Quantum Max Cut on a tree with 13 vertices

On 13 qubits, hᵢⱼ = (1 − SWAPᵢⱼ)/2 projects on a singlet. Bound the top eigenvalue λ of Σ hᵢⱼ over the 12 edges 1–2, 2–3, 2–5, 2–13, 4–5, 5–6, 6–7, 7–8, 8–9, 10–11, 11–12, 12–13.

Bounds are rounded outwards (lower ones down, upper ones up). Percentages come from the printed bounds, and the share of λ that the matching achieves is rounded down.

Any state's score bounds λ from below. A maximum cut, {1,3,5,7,9,11,13} | {2,4,6,8,10,12}, takes every edge, and scores 12/2 as a product state. Singlets on the matching 2–3, 4–5, 6–7, 8–9, 10–11, 12–13 leave 1/4 on the other edges, and score 6 + 6/4 = 7.5.

From above, a star of d edges has Σh ≤ (d+1)/2, so the positive parts of 2⟨h⟩ − 1 form a fractional matching. Its dual, yᵢ + yⱼ ≥ 1 with y = 1 on {2,4,6,8,10,12} (0 elsewhere), gives λ ≤ (12 + 6)/2 = 9.

Squares of Hermitian operators are nonnegative, and expand by h² = h and {hᵢⱼ, hᵢₖ} = (hᵢⱼ + hᵢₖ − hⱼₖ)/2.
  (4 − 2(h₁,₂ + h₂,₃) − (h₂,₅ + h₂,₁₃))² = 16 − 8(h₁,₂ + h₂,₃) − 4.5(h₂,₅ + h₂,₁₃) − 2h₁,₃ − (h₁,₅ + h₁,₁₃ + h₃,₅ + h₃,₁₃) − 0.5h₅,₁₃, weight 90
  (8 − 2h₂,₅ − 6h₄,₅ − 3h₅,₆)² = 64 − 19h₂,₅ − 45h₄,₅ − 27h₅,₆ − 6h₂,₄ − 3h₂,₆ − 9h₄,₆, weight 16
  (5 − 2h₅,₆ − 4h₆,₇)² = 25 − 12h₅,₆ − 20h₆,₇ − 4h₅,₇, weight 24
  (4 − 3h₆,₇ − 2h₇,₈)² = 16 − 12h₆,₇ − 9h₇,₈ − 3h₆,₈, weight 20
  (4 − 2h₇,₈ − 3h₈,₉)² = 16 − 9h₇,₈ − 12h₈,₉ − 3h₇,₉, weight 60
  (4 − 3h₁₀,₁₁ − 2h₁₁,₁₂)² = 16 − 12h₁₀,₁₁ − 9h₁₁,₁₂ − 3h₁₀,₁₂, weight 60
  (5 − 2h₁₁,₁₂ − 4h₁₂,₁₃)² = 25 − 12h₁₁,₁₂ − 20h₁₂,₁₃ − 4h₁₁,₁₃, weight 15
  (4 − 2h₂,₁₃ − 3h₁₂,₁₃)² = 16 − 9h₂,₁₃ − 12h₁₂,₁₃ − 3h₂,₁₂, weight 35
The weighted sum is ≥ 0, with constant 90×16 + 16×64 + 24×25 + 20×16 + 60×16 + 60×16 + 15×25 + 35×16 = 6239. Dropping non-edges, each coefficient of −h should reach 720:
  1–2, 2–3: 90×8 = 720
  2–5: 90×4.5 + 16×19 = 709, short by 11
  2–13: 90×4.5 + 35×9 = 720
  4–5: 16×45 = 720
  5–6: 16×27 + 24×12 = 720
  6–7: 24×20 + 20×12 = 720
  7–8: 20×9 + 60×9 = 720
  8–9: 60×12 = 720
  10–11: 60×12 = 720
  11–12: 60×9 + 15×12 = 720
  12–13: 15×20 + 35×12 = 720
Since h ≤ 1, λ ≤ (6239 + 11)/720 < 8.6806.

Diagonalization certifies 8.3201 ≤ λ ≤ 8.3202. Measured from the lower end, the stars are 8.2% off and these squares 4.3%. At level k of a hierarchy, a semidefinite program finds the best sum of squares of degree-k polynomials in Paulis or swaps:
  Pauli level 1 (67 moments): λ ≤ 12.0001, 44% off
  swap level 1 (1662 moments, 1 s): λ ≤ 8.3516, 0.38% off
  Pauli level 2 (1662 moments, 2 s): λ ≤ 8.3308, 0.13% off

Uncertified ⟨h⟩ at swap level 1 (in brackets, the top eigenstate), for one edge of each symmetry class: 0.69 (0.70) on 1–2, 0.47 (0.45) on 2–5, 0.50 (0.48) on 2–13, 0.86 (0.87) on 4–5, 0.54 (0.51) on 5–6, 0.85 (0.86) on 6–7, 0.54 (0.53) on 7–8, 0.90 (0.92) on 8–9, 0.91 (0.92) on 10–11, 0.53 (0.52) on 11–12, 0.87 (0.87) on 12–13.

By the printed squares alone, the matching achieves 7.5/8.6806 ≥ 86.3% of λ.